Quantum Max Cut on a polyhedron of 12 triangles and 3 quadrilaterals

On 11 qubits, hᵢⱼ = (1 − SWAPᵢⱼ)/2 projects on a singlet. Bound the top eigenvalue λ of Σ hᵢⱼ over the 24 edges 1–2, 1–6, 1–8, 2–3, 2–4, 2–6, 2–11, 3–4, 3–10, 4–5, 4–6, 4–7, 4–10, 5–6, 5–7, 6–7, 6–8, 7–8, 7–9, 7–10, 8–9, 8–11, 9–10, 10–11.

Bounds are rounded outwards (lower ones down, upper ones up). Percentages come from the printed bounds, and the share of λ that the matching achieves is rounded down.

Any state's score bounds λ from below. A maximum cut, {1,3,4,6,7,9,11} | {2,5,8,10}, misses 1–6, 3–4, 4–6, 4–7, 6–7, 7–9, and scores 18/2 as a product state. Singlets on the matching 1–8, 2–11, 3–10, 4–5, 7–9 leave 1/4 on the other edges, and score 5 + 19/4 = 9.75.

From above, a star of d edges has Σh ≤ (d+1)/2, so the positive parts of 2⟨h⟩ − 1 form a fractional matching. Its dual, yᵢ + yⱼ ≥ 1 with y = 1/2 on every vertex, gives λ ≤ (24 + 5.5)/2 = 14.75.

Squares of Hermitian operators are nonnegative, and expand by h² = h and {hᵢⱼ, hᵢₖ} = (hᵢⱼ + hᵢₖ − hⱼₖ)/2. Images are under the 6 symmetries generated by (1 3)(4 6)(8 10) and (1 9)(2 10)(6 7).
  (8 − 3(h₁,₂ + h₂,₃ + h₂,₄ + h₂,₆ + h₂,₁₁))² = 64 − 21(h₁,₂ + h₂,₃ + h₂,₄ + h₂,₆ + h₂,₁₁) − 4.5(h₁,₃ + h₁,₄ + h₁,₆ + h₁,₁₁ + h₃,₄ + h₃,₆ + h₃,₁₁ + h₄,₆ + h₄,₁₁ + h₆,₁₁), weight 2, 3 images
  (3 − 2(h₄,₅ + h₄,₆ + h₄,₇))² = 9 − 4(h₄,₅ + h₄,₆ + h₄,₇) − 2(h₅,₆ + h₅,₇ + h₆,₇), weight 4, 3 images
  (2 − (h₂,₁₁ + h₈,₁₁ + h₁₀,₁₁))² = 4 − 2(h₂,₁₁ + h₈,₁₁ + h₁₀,₁₁) − 0.5(h₂,₈ + h₂,₁₀ + h₈,₁₀), weight 12
  (3 − 2(h₁,₂ + h₁,₆ + h₂,₆))² = 9 − 6(h₁,₂ + h₁,₆ + h₂,₆), weight 4, 6 images
  (3 − 2(h₄,₅ + h₄,₆ + h₅,₆))² = 9 − 6(h₄,₅ + h₄,₆ + h₅,₆), weight 3, 3 images
The weighted sum is ≥ 0, with constant 3×2×64 + 3×4×9 + 12×4 + 6×4×9 + 3×3×9 = 837. Dropping non-edges, each coefficient of −h should reach 66:
  1–2, 1–8, 2–3, 3–10, 8–9, 9–10: 2×21 + 4×6 = 66
  1–6, 3–4, 7–9: 2×2×4.5 + 2×4×6 = 66
  2–4, 2–6, 4–10, 6–8, 7–8, 7–10: 2×21 + 4×6 = 66
  2–11, 8–11, 10–11: 2×21 + 12×2 = 66
  4–5, 5–6, 5–7: 4×4 + 2×4×2 + 2×3×6 = 68
  4–6, 4–7, 6–7: 2×4.5 + 2×4×4 + 4×2 + 3×6 = 67
So λ ≤ 837/66 < 12.6819.

Diagonalization certifies 11.4757 ≤ λ ≤ 11.4758. Measured from the lower end, the stars are 29% off and these squares 11%. At level k of a hierarchy, a semidefinite program finds the best sum of squares of degree-k polynomials in Paulis or swaps:
  Pauli level 1 (16 moments): λ ≤ 15.8709, 38% off
  swap level 1 (208 moments): λ ≤ 11.7889, 2.7% off
  Pauli level 2 (208 moments, 0.1 s): λ ≤ 11.6684, 1.7% off
  swap level 1 plus products of two edges (1225 moments, 4 s): λ ≤ 11.4791, 0.030% off

Uncertified ⟨h⟩ at swap level 1 (in brackets, one of several top eigenstates, symmetrized), for one edge of each symmetry class: 0.58 (0.61) on 1–2, 0.45 (0.34) on 1–6, 0.38 (0.36) on 2–4, 0.64 (0.62) on 2–11, 0.53 (0.49) on 4–5, 0.40 (0.44) on 4–6. The relaxation puts 17.604 on the 55 pairs within {1…11}, where a total spin ≥ 1/2 allows (11 − 1)(11 + 3)/8 = 17.5. That constraint alone gives 11.7829, closing 2% of the gap.

Total spin 11/2 scores 0. For each lower total spin S, the top eigenvalue, and its bound from swap level 1 with ⟨hS²⟩ = S(S+1)⟨h⟩ imposed:
  S = 9/2, irrep [10,1], dimension 11 − 1 = 10: x/2 ≈ 3.745, where x³ − 15x² + 68x − 88 = 0; bound 3.927
  S = 7/2, irrep [9,2], dimension 55 − 11 = 44: 7.034; bound 7.196
  S = 5/2, irrep [8,3], dimension 165 − 55 = 110: 9.400; bound 9.609
  S = 3/2, irrep [7,4], dimension 330 − 165 = 165: 10.949; bound 11.153
  S = 1/2, irrep [6,5], dimension 462 − 330 = 132: 11.476; bound 11.782
Only S = 1/2 has a bound reaching λ.

By the printed squares alone, the matching achieves 9.75/12.6819 ≥ 76.8% of λ.